Testing the harmonic approximation for a cosh-type well in two-dimensional hyperbolic space

(a) A particle in two-dimensional hyperbolic space of curvature −1 has H = −∇² + V with V = (1/4) cosh²r − 36 sech²r (ħ²/2m = 1), where r is the distance from a fixed point. E₀ is its lowest energy. Let C be the estimate of E₀ from the harmonic approximation at the minimum of V. Prove or refute the claim E₀ ≥ C.
(b) As in (a), with V = (1/2) cosh²r − 36 sech²r.
(c) As in (a), with V = 9 cosh²r − 36 sech²r.

Bounds are rounded outwards (lower ones down, upper ones up), and in the proof C is rounded towards E₀. Gaps and percentages come from the rounded numbers as printed.

(a) The ground state has no node, so work among radial states. Here ∇²ψ = ψ″ + ψ′ coth r, with weight sinh r. Put y = sech²r ∈ (0, 1], so that y′ = −2y tanh r, tanh²r = 1 − y and V = 1/(4y) − 36y.

V is least at r = 0, where V ≈ −143/4 + (145/4)r², a 2-dimensional oscillator. So C = −143/4 + 2√(145/4) = √145 − 143/4 > −23.709.

The state ψ = (sech r)^a has ⟨yⁿ⁺¹⟩/⟨yⁿ⟩ = (2a + 2n − 1)/(2a + 2n + 1), and kinetic energy 2a²/(2a + 1). So ⟨H⟩ = 2a²/(2a + 1) + (2a − 1)/(4(2a − 3)) − 36(2a − 1)/(2a + 1), which has a minimum near a = 5.57, and a = 6 gives E₀ ≤ 72/13 + 11/36 − 396/13 = −11521/468 < −24.617. That is less than C, so the claim is false.

A valid lower bound. For real W(r), integrating ‖ψ′ + Wψ‖² by parts gives H = A†A + U, with A = d/dr + W and U = V + div W − W², where div W = W′ + W coth r. As A†A ≥ 0, E₀ ≥ inf U, and a number lies under U if the difference can be written with no negative term. With W = a tanh r, U = 1/(4y) + a − a² + (a² + a − 36)y, and inf U is largest near a = 5.55. For W = (111/20) tanh r,
  div W = 111/20 + 111y/20 and W² = 12321/400 − 12321y/400
  U = 1/(4y) − 10101/400 + 141y/400
  y(U + 1233/50) = 1/4 − 237y/400 + 141y²/400 = (141/400)(y − 79/94)² + 77/75200 ≥ 0
so E₀ ≥ −1233/50 = −24.66.

So −24.660 ≤ E₀ ≤ −24.617, a gap of 0.39% of the zero-point energy (11.1). Numerically (uncertified) E₀ ≈ −24.6466. On the same scale the lower bound misses it by 0.12%, and the upper by 0.27%. C ≈ −23.7084 lies above the numerical E₀ by 8.5% of that scale.

(b) Put y = sech²r ∈ (0, 1], so that y′ = −2y tanh r, tanh²r = 1 − y and V = 1/(2y) − 36y.

V is least at r = 0, where V ≈ −71/2 + (73/2)r², a 2-dimensional oscillator. So C = −71/2 + 2√(73/2) = √146 − 71/2 > −23.417.

The state ψ = (sech r)^a has ⟨yⁿ⁺¹⟩/⟨yⁿ⟩ = (2a + 2n − 1)/(2a + 2n + 1), and kinetic energy 2a²/(2a + 1). So ⟨H⟩ = 2a²/(2a + 1) + (2a − 1)/(2(2a − 3)) − 36(2a − 1)/(2a + 1), which has a minimum near a = 5.61, and a = 6 gives E₀ ≤ 72/13 + 11/18 − 396/13 = −5689/234 < −24.311. That is less than C, so the claim is false.

A valid lower bound. With W = a tanh r, U = 1/(2y) + a − a² + (a² + a − 36)y, and inf U is largest near a = 5.58. For W = (279/50) tanh r,
  div W = 279/50 + 279y/50 and W² = 77841/2500 − 77841y/2500
  U = 1/(2y) − 63891/2500 + 1791y/2500
  y(U + 30453/1250) = 1/2 − 597y/500 + 1791y²/2500 = (1791/2500)(y − 5/6)² + 1/400 ≥ 0
so E₀ ≥ −30453/1250 > −24.363.

So −24.363 ≤ E₀ ≤ −24.311, a gap of 0.46% of the zero-point energy (11.2). Numerically (uncertified) E₀ ≈ −24.3356. On the same scale the lower bound misses it by 0.24%, and the upper by 0.22%. C ≈ −23.4170 lies above the numerical E₀ by 8.2% of that scale.

(c) Put y = sech²r ∈ (0, 1], so that y′ = −2y tanh r, tanh²r = 1 − y and V = 9/y − 36y.

V is least at r = 0, where V ≈ −27 + 45r², a 2-dimensional oscillator. So C = −27 + 2√45 = 6√5 − 27 > −13.584.

The state ψ = (sech r)^a has ⟨yⁿ⁺¹⟩/⟨yⁿ⟩ = (2a + 2n − 1)/(2a + 2n + 1), and kinetic energy 2a²/(2a + 1). So ⟨H⟩ = 2a²/(2a + 1) + 9(2a − 1)/(2a − 3) − 36(2a − 1)/(2a + 1), which has a minimum near a = 6.80, and a = 7 gives E₀ ≤ 98/15 + 117/11 − 156/5 = −463/33 < −14.030. That is less than C, so the claim is false.

A valid lower bound. With W = (a + by) tanh r, U = 9/y + a − a² + (a² − 2ab + a − b − 36)y + (2ab − b² + 3b)y² + b²y³, and inf U is largest near a = 7.41 and b = −0.964. For W = (37/5 − 19y/20) tanh r,
  div W = 37/5 + 167y/20 − 57y²/20 and W² = 1369/25 − 3441y/50 + 1197y²/80 − 361y³/400
  U = 9/y − 1184/25 + 4117y/100 − 285y²/16 + 361y³/400
  y(U + 113/8) = 9 − 6647y/200 + 4117y²/100 − 285y³/16 + 361y⁴/400 = (y − 3/4)²[(1 − y)(2489/160 − 361y/400) + 99/256] + (1/32)(y − 1)² + 17/20480 ≥ 0
so E₀ ≥ −113/8 = −14.125.

So −14.125 ≤ E₀ ≤ −14.030, a gap of 0.73% of the zero-point energy (13.0). Numerically (uncertified) E₀ ≈ −14.0457. On the same scale the lower bound misses it by 0.61%, and the upper by 0.12%. C ≈ −13.5836 lies above the numerical E₀ by 3.6% of that scale.